Two-electron density-matrix bounds for the acrolein radical anion (H₂CCHCHO⁻) with C3–O at 1.8 Å, (7e, 7o)

The model geometry is planar Cs, with these bond lengths in Å: C1–C2 1.40; C2–C3 1.42; C3–O 1.26; C1–H1 1.09; C1–H2 1.09; C2–H3 1.10; C3–H4 1.13. Angles: C3–C2–C1 127°, O–C3–C2 128°, H3–C2–C1 118°, H1–C1–C2 122°, H2–C1–C2 121°, H4–C3–C2 113°. Dihedrals: O–C3–C2–C1 180°, C3–C2–C1–H1 180°. From there C3–O is set to 1.8 Å, the pieces moving rigidly. H is the Coulomb Hamiltonian of 7 electrons in the 7 natural orbitals of a ²A″ CASSCF/6-31G solution, with 12 inner orbitals (11 a′, 1 a″) kept full. This finite model is defined by its integrals in double precision, and its lower bounds say nothing about the continuum.

Orbitals (Cs labels; main atomic weights; outer means beyond the valence shells):
1 (a′): σ(C3–H4); H4 1s 45%, C3 2p 34%
2 (a″): π(C3–O); O 2p 71%, C3 2p 24%
3 (a′): σ(C3–O); O 2p 52%, C3 2p 35%
4 (a″): π*(C3–O); C3 2p 47%, O 2p 27%
5 (a′): σ*(C3–O); O 2p 46%, C3 2p 31%
6 (a′): σ*(C3–H4); H4 1s 51%, C3 2p 34%
7 (a″): outer O p

The determinant Φ with occupations |2221000⟩ and unpaired spins up lies at −190.5119 hartree. E is H's lowest doublet eigenvalue, in millihartree (mEh) from there, and −E will be called the correlation energy. How closely does each positivity condition bound E, and what does it forbid?

Energy bounds are rounded outwards (lower ones down, upper ones up). The gaps and percentages that follow come from the printed numbers, and are rounded down where marked ≥.

⟨H⟩ is linear in the one- and two-electron density matrices (the moments), so its minimum under conditions that every state obeys is a lower bound, here certified in interval arithmetic. The minimizing moments are called the optimum. With annihilators a, occupations n = a†a and their total N, ⟨B†B⟩ ≥ 0 for any linear combination B of monomials aa (D), a†a† (Q) or a†a (G). For aaa (T1) or a†aa (T2), the three-electron terms cancel in ⟨B†B + BB†⟩ ≥ 0. With S_z = S = 1/2, the sum rules are ⟨X(N↑ − 4)⟩ = ⟨X(N↓ − 3)⟩ = ⟨XS₊⟩ = 0 for X = 1 or a†a. They fix 6 ↑↑, 12 ↑↓ and 3 ↓↓ electron pairs, and 3, 12 and 6 hole pairs. The 903 distinct moments fill blocks of these sizes.
operators | A′ | A″
D, Q, ΔS_z = 0 | 25 | 24
D, Q, ΔS_z = ±1 | 9 | 12
G, ΔS_z = 0 | 50 | 48
G, ΔS_z = ±1 | 25 | 24
T1, ΔS_z = ±1/2 | 72 | 75
T1, ΔS_z = ±3/2 | 16 | 19
T2, ΔS_z = ±1/2 | 244 | 246
T2, ΔS_z = ±3/2 | 72 | 75

H couples Φ by V = 181 mEh to a function with occupations |2112100⟩ that lies Δ = 690 above it, so those two alone reach about Δ/2 − √(V² + Δ²/4) = −45. Full CI (392 ²A″ functions) gives a state Ψ with the leading weights |2221000⟩ 0.910, |2112100⟩ 0.032, |2201200⟩ 0.030, |0221020⟩ 0.0076, |2111101⟩ 0.0033, |2121001⟩ 0.0019 and occupations 1.977, 1.949, 1.895, 1.034, 0.109, 0.022, 0.015. Ψ proves E ≤ −117.664 and is numerically exact, so a lower bound's gap to that is its own slack. Among cheaper upper bounds, CISD (85 functions) gives −111.6, CISDT (233 functions) gives −113.8 and CISDTQ (353 functions) gives −117.592, with excitations counted by orbital occupations.

In the ladder, Pauli caps each spin orbital at one electron. An eigenvalue is the least value of a condition's mean square over B with coefficients of norm 1, and the last column has those below −10⁻⁵ of the next two conditions, at each optimum.
conditions | E ≥ | gap | gap over −E | seconds | eigenvalues
D | −3858 | 3740.336 | 3179% | 0.3 | Q −2.5, G −8.9
D+Pauli | −2903 | 2785.336 | 2367% | 0.3 | Q −1.0, G −4.7
DQ | −447 | 329.336 | 280% | 0.3 | G −0.86, T1 −0.39
DG | −131.13 | 13.466 | 11% | 0.6 | Q −0.032, T1 −0.032
DQG | −127.04 | 9.376 | 8.0% | 0.6 | T1 −0.0088, T2 −0.012
DQG+T1 | −121.95 | 4.286 | 3.6% | 1.3 | T2 −0.0045
DQG+T2 | −118.293 | 0.629 | 0.53% | 7.4 | T1 −0.00039
DQG+T1+T2 | −118.244 | 0.580 | 0.49% | 7.9 | –

D alone lets orbital 1 [σ(C3–H4)] hold 3.42 electrons, and Pauli closes 26% of the D gap.

The D+Pauli optimum violates Q, for example on orbital 1 [σ(C3–H4)]. For B = a†₁↑a†₁↓, B†B = (1−n₁↑)(1−n₁↓) = 1 − n₁↑ − n₁↓ + n₁↑n₁↓ has the mean 0.010 in Ψ, but −0.957 in that optimum. In all, Q closes 88% of the D+Pauli gap. Imposing this inequality alone gives E ≥ −2391, or 21% of the gain from Q.

The DQ optimum violates G, for example on orbitals 1 [σ(C3–H4)], 5 [σ*(C3–O)] and 6 [σ*(C3–H4)]. Take B₁ = a†₆↓a₅↑ and B₂ = a†₁↓a₅↑.
rounded mean of | Ψ | DQ
B₁†B₁ = n₅↑(1−n₆↓) = n₅↑ − n₅↑n₆↓ | 0.059 | 0.186
B₂†B₂ = (1−n₁↓)n₅↑ = n₅↑ − n₁↓n₅↑ | 0.002 | 0.008
B₁†B₂ = −n₅↑a†₁↓a₆↓ | −0.001 | −0.220
In the last column the cross term's size exceeds the Cauchy–Schwarz limit √(0.186×0.008) = 0.039. For B = B₁ + B₂, ⟨B†B⟩ = 0.186 + 0.008 − 2×0.220 = −0.246, against 0.059 in Ψ. In all, G closes 97% of the DQ gap. Imposing this 2×2 block alone gains next to nothing. All of G on these 3 orbitals gives E ≥ −443, or 1.3% of the gain from G.

The DG optimum violates Q, for example on orbitals 3 [σ(C3–O)] and 5 [σ*(C3–O)]. For B = a†₃↑a†₅↑, B†B = (1−n₃↑)(1−n₅↑) = 1 − n₃↑ − n₅↑ + n₃↑n₅↑ has the mean 0.001 in Ψ, but −0.008 in that optimum. In all, Q closes 30% of the DG gap. Imposing this inequality alone gives E ≥ −130.54, or 14% of the gain from Q. All of Q on these 2 orbitals gives E ≥ −130.07, or 26% of that gain.

The DQG optimum violates T1, for example on orbitals 1 [σ(C3–H4)], 5 [σ*(C3–O)] and 6 [σ*(C3–H4)]. For B = a₆↓a₅↑a₁↓ (braces are anticommutators), {B†, B} = n₁↓n₅↑n₆↓ + (1−n₁↓)(1−n₅↑)(1−n₆↓) = 1 − n₁↓ − n₅↑ − n₆↓ + n₁↓n₅↑ + n₁↓n₆↓ + n₅↑n₆↓ has the mean 0.0015 in Ψ, but −0.0013 in that optimum. In all, T1 closes 54% of the DQG gap. Imposing this inequality alone gains next to nothing. All of T1 on these 3 orbitals gives E ≥ −126.95, or 1.8% of the gain from T1.

The DQG optimum violates T2, for example on orbitals 1 [σ(C3–H4)], 2 [π(C3–O)], 4 [π*(C3–O)] and 6 [σ*(C3–H4)]. Take B₁ = a†₄↓a₆↑a₁↑ and B₂ = a†₂↓a₆↑a₁↑.
rounded mean of | Ψ | DQG
{B₁†, B₁} = n₁↑(1−n₄↓)n₆↑ + (1−n₁↑)n₄↓(1−n₆↑) = n₄↓ − n₁↑n₄↓ + n₁↑n₆↑ − n₄↓n₆↑ | 0.0008 | 0.0018
{B₂†, B₂} = n₁↑(1−n₂↓)n₆↑ + (1−n₁↑)n₂↓(1−n₆↑) | 0.0010 | −0.0001
{B₁†, B₂} = −[n₁↑n₆↑ − (1−n₁↑)(1−n₆↑)]a†₂↓a₄↓ = (1 − n₁↑ − n₆↑)a†₂↓a₄↓ | −0.0003 | −0.0024
The last column's −0.0001 for B₂ is already impossible, and the cross term makes it worse. For B = B₁ + B₂, ⟨B†B + BB†⟩ = 0.0018 − 0.0001 − 2×0.0024 = −0.0031, against 0.0012 in Ψ. In all, T2 closes 93% of the DQG gap. Imposing this 2×2 block alone gives E ≥ −127.00, or 0.5% of the gain from T2. All of T2 on these 4 orbitals gives E ≥ −126.70, or 3.9% of that gain.

The DQG+T1 optimum violates T2, for example on orbitals 2 [π(C3–O)], 3 [σ(C3–O)], 4 [π*(C3–O)], 5 [σ*(C3–O)] and 7 [outer O p]. Take B₁ = a†₃↑a₅↓a₄↓, B₂ = a†₅↑a₇↓a₃↓ and B₃ = a†₃↑a₃↓a₂↓, with {B₁†, B₂} = 0.
rounded mean of | Ψ | DQG+T1
{B₁†, B₁} = (1−n₃↑)n₄↓n₅↓ + n₃↑(1−n₄↓)(1−n₅↓) = n₃↑ − n₃↑n₄↓ − n₃↑n₅↓ + n₄↓n₅↓ | 0.92315 | 0.91973
{B₂†, B₂} = n₃↓(1−n₅↑)n₇↓ + (1−n₃↓)n₅↑(1−n₇↓) | 0.03770 | 0.03832
{B₃†, B₃} = n₂↓(1−n₃↑)n₃↓ + (1−n₂↓)n₃↑(1−n₃↓) | 0.01253 | 0.01214
{B₁†, B₃} = [(1−n₃↑) + n₃↑]a†₄↓a†₅↓a₃↓a₂↓ = a†₄↓a†₅↓a₃↓a₂↓ | −0.09580 | −0.10253
{B₂†, B₃} = −[n₃↓ + (1−n₃↓)]a†₃↑a†₇↓a₅↑a₂↓ = −a†₃↑a†₇↓a₅↑a₂↓ | −0.00596 | −0.00584
For B = B₁ + B₂ + 9B₃, the last column gives ⟨B†B + BB†⟩ = 0.91973 + 0.03832 + 81×0.01214 − 18×0.10253 − 18×0.00584 = −0.00927, against 0.14410 in Ψ. In all, T2 closes 86% of the DQG+T1 gap. Imposing this 3×3 block alone gains next to nothing. All of T2 on these 5 orbitals gives E ≥ −121.11, or 23% of the gain from T2.

The optima's moments, here and above, are uncertified. In this selection, n with no arrow counts both spins, and S is an orbital's spin.
rounded mean of | Ψ | DQG+T1+T2 | DQG+T1 | DQG | DQ
n₁ | 1.977 | 1.976 | 1.975 | 1.974 | 1.732
n₂ | 1.949 | 1.947 | 1.940 | 1.928 | 1.479
n₃ | 1.895 | 1.894 | 1.890 | 1.876 | 1.565
n₄ | 1.034 | 1.036 | 1.038 | 1.049 | 1.069
n₅ | 0.109 | 0.110 | 0.116 | 0.130 | 0.623
n₆ | 0.022 | 0.023 | 0.025 | 0.025 | 0.268
n₇ | 0.015 | 0.015 | 0.016 | 0.016 | 0.264
a†₅↑a†₅↓a₃↓a₃↑ | −0.171 | −0.171 | −0.174 | −0.184 | −0.265
a†₆↑a†₆↓a₁↓a₁↑ | −0.091 | −0.091 | −0.091 | −0.095 | −0.127
a†₇↑a†₇↓a₂↓a₂↑ | −0.045 | −0.045 | −0.048 | −0.053 | −0.067
S₃·S₅ | −0.025 | −0.024 | −0.027 | −0.030 | 0.006
S₂·S₃ | −0.011 | −0.009 | −0.011 | −0.014 | 0.007

So −118.244 ≤ E ≤ −117.664. CISD provably holds at least 111.6/127.04 ≥ 87.8% of the correlation energy by DQG, and 111.6/118.244 ≥ 94.3% by DQG+T1+T2.